Local energies for the spin-1 XXZ model on an open ladder of three rungs

The bonds ⟨ij⟩ are 1–2, 1–3, 2–4, 3–4, 3–5, 4–6, 5–6. H = Σ J [SᵢˣSⱼˣ + SᵢʸSⱼʸ + Δ SᵢᶻSⱼᶻ], in the sector whose total Sᶻ is N below its maximum. Enclose the lowest eigenvalue E₀ for
  (a) N = 2; J = 2; Δ = 1/2
  (b) N = 2; J = 4 on 1–2, 5–6 and 2 elsewhere; Δ = 1/2
  (c) N = 2; J = 2; Δ = −2

Bounds are rounded outwards (lower ones down, upper ones up). Percentages come from the rounded numbers as printed.

(a) Turn sites 1, 4 and 5 by π about z, which reverses the sign of the transverse terms (Marshall). Label each site by its number m of steps down from Sᶻ = 1, and write each coefficient as ψ times the root of the product of the binomial coefficients C(2, m). No off-diagonal element is positive, so by Perron–Frobenius some ground state is nonnegative and has every symmetry. Up to the site permutations (1 5)(2 6) and (1 2)(3 4)(5 6), the amplitudes (with their weights) are ψ₁ on 200000 (4), ψ₂ on 110000 (8), ψ₃ on 101000 (16), ψ₄ on 100100 (16), ψ₅ on 100010 (8), ψ₆ on 100001 (8), ψ₇ on 002000 (2), ψ₈ on 001100 (4). The weight w counts the configurations that share an amplitude, times that product. H is symmetric for the squared norm Σ wψ², and ⟨H⟩ = Σ wψ(Hψ)/Σ wψ². On the amplitudes, H acts as
  (Hψ)₁ = 3ψ₁ − 4ψ₂ − 4ψ₃
  (Hψ)₂ = −2ψ₁ + 4ψ₂ − 4ψ₄
  (Hψ)₃ = −ψ₁ + 3ψ₃ − 4ψ₄ − 2ψ₅ − ψ₇
  (Hψ)₄ = −2ψ₂ − 4ψ₃ + 2ψ₄ − 2ψ₆ − 2ψ₈
  (Hψ)₅ = −4ψ₃ + 3ψ₅ − 4ψ₆
  (Hψ)₆ = −4ψ₄ − 4ψ₅ + 3ψ₆
  (Hψ)₇ = −8ψ₃ + ψ₇ − 4ψ₈
  (Hψ)₈ = −8ψ₄ − 2ψ₇ + 2ψ₈
The row sums are −5, −2, −5, −8, −5, −5, −11, −8, so E₀ ≥ −11 (Gershgorin).

For any positive ψ, the lowest level is a weighted average of the entry-by-entry ratios Hψ/ψ, as the overlap of ψ with that nonnegative ground state shows. So the least ratio is a lower bound (Barta), while ⟨H⟩ is an upper bound. ψ = (2, 2, 3, 4, 3, 3, 6, 5) gives Hψ = (−14, −12, −21, −24, −15, −19, −38, −34), with ratios of about −7, −6, −7, −6, −5, −6.33, −6.33, −6.8. The least gives E₀ ≥ −7, and ⟨H⟩ = (−112 − 192 − 1008 − 1536 − 360 − 456 − 456 − 680)/(16 + 32 + 144 + 256 + 72 + 72 + 72 + 100) = −1200/191 ≤ −6.2827.

ψ = (7, 6, 10, 12, 8, 9, 20, 16) gives Hψ = (−43, −38, −61, −78, −52, −53, −124, −104), with ratios of about −6.14, −6.33, −6.1, −6.5, −6.5, −5.89, −6.2, −6.5. The least gives E₀ ≥ −13/2 = −6.5, and ⟨H⟩ = (−1204 − 1824 − 9760 − 14976 − 3328 − 3816 − 4960 − 6656)/(196 + 288 + 1600 + 2304 + 512 + 648 + 800 + 1024) ≤ −6.3109.

Hence −6.5 ≤ E₀ ≤ −6.3109, a gap of 2.6% of the trial energy's depth below the best unsymmetrized configuration (at 1). Numerically (uncertified) E₀ ≈ −6.3154, so the lower bound has 98% of the slack.

(b) Now
  (Hψ)₁ = 3ψ₁ − 8ψ₂ − 4ψ₃
  (Hψ)₂ = −4ψ₁ + 5ψ₂ − 4ψ₄
  (Hψ)₃ = −ψ₁ + 4ψ₃ − 6ψ₄ − 2ψ₅ − ψ₇
  (Hψ)₄ = −2ψ₂ − 6ψ₃ + 3ψ₄ − 2ψ₆ − 2ψ₈
  (Hψ)₅ = −4ψ₃ + 3ψ₅ − 8ψ₆
  (Hψ)₆ = −4ψ₄ − 8ψ₅ + 3ψ₆
  (Hψ)₇ = −8ψ₃ + 3ψ₇ − 4ψ₈
  (Hψ)₈ = −8ψ₄ − 2ψ₇ + 4ψ₈
The row sums are −9, −3, −6, −9, −9, −9, −9, −6, so E₀ ≥ −9.

ψ = (7, 5, 8, 9, 12, 12, 9, 8) gives Hψ = (−51, −39, −62, −71, −92, −96, −69, −58), with ratios of about −7.29, −7.8, −7.75, −7.89, −7.67, −8, −7.67, −7.25. The least gives E₀ ≥ −8, and ⟨H⟩ = (−1428 − 1560 − 7936 − 10224 − 8832 − 9216 − 1242 − 1856)/(196 + 200 + 1024 + 1296 + 1152 + 1152 + 162 + 256) ≤ −7.7774.

ψ = (31, 23, 37, 42, 56, 57, 41, 36) gives Hψ = (−239, −177, −288, −328, −436, −445, −317, −274), with ratios of about −7.71, −7.70, −7.78, −7.81, −7.79, −7.81, −7.73, −7.61. The least gives E₀ ≥ −164/21 ≥ −7.8096, and ⟨H⟩ = (−29636 − 32568 − 170496 − 220416 − 195328 − 202920 − 25994 − 39456)/(3844 + 4232 + 21904 + 28224 + 25088 + 25992 + 3362 + 5184) ≤ −7.7808.

Hence −7.8096 ≤ E₀ ≤ −7.7808, a gap of 0.27% of the trial energy's depth below the best unsymmetrized configuration (at 3). Numerically E₀ ≈ −7.7811, so the lower bound has 99% of the slack.

(c) Now
  (Hψ)₁ = −12ψ₁ − 4ψ₂ − 4ψ₃
  (Hψ)₂ = −2ψ₁ − 16ψ₂ − 4ψ₄
  (Hψ)₃ = −ψ₁ − 12ψ₃ − 4ψ₄ − 2ψ₅ − ψ₇
  (Hψ)₄ = −2ψ₂ − 4ψ₃ − 8ψ₄ − 2ψ₆ − 2ψ₈
  (Hψ)₅ = −4ψ₃ − 12ψ₅ − 4ψ₆
  (Hψ)₆ = −4ψ₄ − 4ψ₅ − 12ψ₆
  (Hψ)₇ = −8ψ₃ − 4ψ₇ − 4ψ₈
  (Hψ)₈ = −8ψ₄ − 2ψ₇ − 8ψ₈
The row sums are −20, −22, −20, −18, −20, −20, −16, −18, so E₀ ≥ −22.

ψ = (4, 5, 3, 3, 3, 3, 3, 3) gives Hψ = (−80, −100, −61, −58, −60, −60, −48, −54), with ratios of about −20, −20, −20.33, −19.33, −20, −20, −16, −18. The least gives E₀ ≥ −61/3 ≥ −20.3334, and ⟨H⟩ = (−1280 − 4000 − 2928 − 2784 − 1440 − 1440 − 288 − 648)/(64 + 200 + 144 + 144 + 72 + 72 + 18 + 36) = −19.744.

ψ = (10, 12, 8, 7, 8, 8, 6, 6) gives Hψ = (−200, −240, −156, −140, −160, −156, −112, −116), with ratios of about −20, −20, −19.5, −20, −20, −19.5, −18.67, −19.33. The least gives E₀ ≥ −20, and ⟨H⟩ = (−8000 − 23040 − 19968 − 15680 − 10240 − 9984 − 1344 − 2784)/(400 + 1152 + 1024 + 784 + 512 + 512 + 72 + 144) = −2276/115 ≤ −19.7913.

Hence −20 ≤ E₀ ≤ −19.7913, a gap of 5.5% of the trial energy's depth below the best unsymmetrized configuration (at −16). Numerically E₀ ≈ −19.8033, so the lower bound has 94% of the slack.